21 particles with the inverse-cube repulsion 1/r³ in a periodic 2D cell

21 identical classical particles lie in a periodic cell of area 21, which is a square. They and their images interact by v(r) = 1/r³. Enclose e₀, the least value of the energy per particle e.

Bounds, including those on the frustration, are rounded outwards (lower ones down, upper ones up). Gaps come from the printed bounds.

The edges are 4.583, 4.583, and the wave exp(2πik·x) with indices (n₁ n₂) has k² = q/21, where q = n₁² + n₂². Take Ewald's split v = s + w with s = ∫ exp(−τr²) τ^(1/2) dτ/Γ(3/2) over τ > π, and let a hat denote the Fourier transform. Then e = b + ½ Σ s(r) + ½ Σ m ŵ(k). The first sum is over a particle's partners and images, averaged over particles, and the second over k ≠ 0, with m = |Σ exp(2πik·x)|²/441. The constant is b = [ŵ(0) − w(0)]/2 = 4.18879. Both sums are nonnegative, so e₀ ≥ 4.188.

A Bravais lattice fits if its reciprocal basis has integer indices with determinant ±21. The best found are:
basis | q | first three r (partners) | ½ Σ s | ½ Σ m ŵ | e, at most
(3 3) (2 −5) | 18, 29 | 0.926 (2), 1.175 (4), 1.759 (4) | 0.22542 | 0.13775 | 4.5520
(3 −3) (4 3) | 18, 25 | 0.926 (2), 1.091 (2), 1.327 (2) | 0.234 | 0.142 | 4.565
(1 4) (5 −1) | 17, 26 | 0.9 (2), 1.113 (2), 1.397 (2) | 0.268 | 0.159 | 4.616
(2 −3) (5 3) | 13, 34 | 0.787 (2), 1.272 (2), 1.464 (2) | 0.572 | 0.296 | 5.057
The best of 304 numerical descents is lower by 0.0608. A particle's nearest partners average 0.19 at 0.95, 0.38 at 0.97–0.98, 1.71 at 1.00–1.02, 0.86 at 1.04–1.06, 0.86 at 1.08–1.11 and 0.38 at 1.13–1.14, and its verified energy gives e₀ ≤ 4.4912.

Following Delsarte and Yudin, move a function g(x) = Σ g_k cos(2πk·x)/21 from the first sum to the second. Both stay nonnegative if g lies below s summed over images and g_k ≥ −ŵ(k), and the bound rises by [g₀ − g(0)]/2. Linear programs find g, and Taylor bounds on boxes prove the inequality. Gaps are relative to the 0.302 between b and the upper bound. Unused waves have g_k = 0, so their ½ Σ m ŵ is dropped, which is listed for the best trial on the same scale. The relaxed (dual) optimum can give an unused wave an impossible m ≤ −0.002, and the first with k² < 5.5 is named.
q up to | waves | lower bound | gap | dropped | violated | seconds
5 | 20 | 4.222 | 89% | 39% | m(2 2) = −0.74 | 0.06
13 | 44 | 4.336 | 51% | 37% | m(4 1) = −0.13 | 0.09
20 | 68 | 4.349 | 47% | 20% | m(4 4) = −0.031 | 0.1
45 | 144 | 4.4517 | 13% | under 0.1% | m(6 4) = −0.16 | 0.2
68 | 220 | 4.4551 | 12% | under 0.1% | m(9 1) = −0.015 | 0.4
104 | 332 | 4.4554 | 12% | under 0.1% | m(10 3) = −0.0092 | 0.4
So 4.4554 ≤ e₀ ≤ 4.4912.

Some waves of the best certificate, with m averaged over those related by symmetry (uncertified; 0 means zero within the solvers' tolerance):
indices | number | q | k | ŵ | ŵ + g_k | m, relaxed | m, trial
(1 0) | 4 | 1 | 0.218 | 5.79 | 6.34 | 0 | 5×10⁻⁵
(1 1) | 4 | 2 | 0.309 | 3.97 | 4.40 | 0 | 0.0001
(2 0) | 4 | 4 | 0.436 | 2.19 | 2.42 | 0 | 4×10⁻⁵
(2 1) | 8 | 5 | 0.488 | 1.69 | 1.83 | 0 | 7×10⁻⁵
(2 2) | 4 | 8 | 0.617 | 0.828 | 0.825 | 0 | 0.0011
(3 0) | 4 | 9 | 0.655 | 0.664 | 0.633 | 0 | 0.0002
(3 1) | 8 | 10 | 0.690 | 0.536 | 0.473 | 0 | 0.0002
(3 2) | 8 | 13 | 0.787 | 0.288 | 0.189 | 0 | 0.0035
(4 0) | 4 | 16 | 0.873 | 0.159 | 0.0631 | 0 | 0.0012
(4 1) | 8 | 17 | 0.900 | 0.131 | 0.0379 | 0 | 0.015
(3 3) | 4 | 18 | 0.926 | 0.109 | 0.023 | 0 | 0.010
(4 2) | 8 | 20 | 0.976 | 0.0745 | 0 | 0.12 | 0.14
(4 3) | 8 | 25 | 1.091 | 0.0298 | 0 | 0.29 | 0.27
(5 0) | 4 | 25 | 1.091 | 0.0298 | 0 | 0.22 | 0.30
(5 1) | 8 | 26 | 1.113 | 0.0249 | 0 | 0.22 | 0.072
(5 2) | 8 | 29 | 1.175 | 0.0146 | 0 | 0.025 | 0.033
(4 4) | 4 | 32 | 1.234 | 0.00860 | 0.011 | 0 | 0.011
(5 3) | 8 | 34 | 1.272 | 0.00607 | 0.012 | 0 | 0.0040
(6 0) | 4 | 36 | 1.309 | 0.00429 | 0.016 | 0 | 0.040
Over all waves, and from unrounded values, the trial's ½ Σ (ŵ + g_k) m is 48% of the gap, with 7% from (3 2), and its pairs' s − g is the rest.

The infinite triangular crystal has e = 4.4464. This cell provably frustrates it, by between 0.0090 and 0.045 per particle.